Six s and d bosons between the U(5) and SU(3) limits: the lowest L = 6 level

In the interacting boson model of a nucleus, six bosons occupy one s and five d states. With n_d the number of d bosons, d̃_m = (−1)^m d_(−m) and T_k = [d† × d̃] coupled to rank k,
H = 20 n_d − Q·Q + 5 T₄·T₄, Q = d†s + s†d̃ − (√7/2) T₂,
in units of the quadrupole strength. Bound E, the lowest energy with angular momentum L = 6.

Bounds are rounded outwards (lower ones down, upper ones up). Gaps come from the printed numbers.

Q is a generator of SU(3), and Q·Q = C/2 − 3L(L + 1)/8, with the Casimir C = λ² + μ² + λμ + 3λ + 3μ. Also T₄·T₄ = 18n_d(n_d + 5)/35 − [3τ(τ + 3) + L(L + 1)]/14, with τ the d bosons' seniority. So at L = 6, H = f − 0.5 C, with f = (230/7) n_d + (18/7) n_d² − (15/14) τ(τ + 3) + 0.75, and E is at least the sum of the parts' minima. This L allows τ = 3, 4, 5, 6 with n_d = τ, τ + 2, …, and f is least at n_d = 3, τ = 3. With C ≤ 12·15 (at λ = 12, μ = 0), E ≥ 2889/28 − 90 ≥ 13.17.

H is also a sum over 15 pairs, once one-body terms are shared among 5 partners. On the pair states (s², d²) of spin 0, (sd, d²) of spin 2 and d² of spin 4, the pair Hamiltonian, rounded so that its lowest eigenvalues can only fall, is [−2, −4.4722; −4.4722, 25], [2.25, 3.7417; 3.7417, 16.3928] and 9.6428, with lowest eigenvalues ≥ −2.7215, 1.321 and 9.6428. So E ≥ 15·(−2.7215) ≥ −40.83. Fixing ⟨L·L⟩ = 42 gives 11.36. Subtracting the best squares of one-body operators first gains next to nothing, and gives 11.36.

The lowest L = 6 states of the three symmetry limits, and diagonalization (17 states), give upper bounds. The relaxations' moments are uncertified.
source | bound on E | ⟨n_d⟩ | ⟨n_d²⟩ | ⟨Q·Q⟩ | ⟨T₄·T₄⟩
U(5) vibrator | ≤ 43.18 | 3.00 | 9.00 | 44.25 | 5.49
O(6) γ-soft rotor | ≤ 57.30 | 3.43 | 12.43 | 53.04 | 8.35
SU(3) rotor | ≤ 75.50 | 4.27 | 19.18 | 74.25 | 12.86
diagonalization | ≤ 35.73 | 3.15 | 10.09 | 58.18 | 6.18
with squares (30 ms) | ≥ 11.36 | 1.72 | 10.35 | 41.82 | 3.74
pairs and L·L (20 ms) | ≥ 11.36 | 1.72 | 10.35 | 41.82 | 3.74
So 13.17 ≤ E ≤ 35.73, with the lower bound from the separate Casimirs. Relative to the quadrupole energy 58.18, the gaps are 39% for the separate Casimirs, 42% for pairs with ⟨L·L⟩ fixed and 42% with squares. Those last two fix only the mean of L·L, and mixing 7/26 of the true L = 12 level into the L = 0 one meets that at the energy (7/26)·144.64 + (19/26)·(−35.01) ≈ 13.36, which no positivity condition could exclude.

Two lower bounds and the upper bound, for even L up to 8:
L | Casimirs | with squares | E ≤
0 | −90.00 | −35.09 | −35.01
2 | −58.75 | −28.73 | −15.37
4 | −24.36 | −13.75 | 8.06
6 | 13.17 | 11.36 | 35.73
8 | 53.85 | 46.43 | 67.72
E(2) − E(0) lies between 6.28 and 19.72, and the ratio [E(4) − E(0)]/[E(2) − E(0)] between 1.08 and 6.86.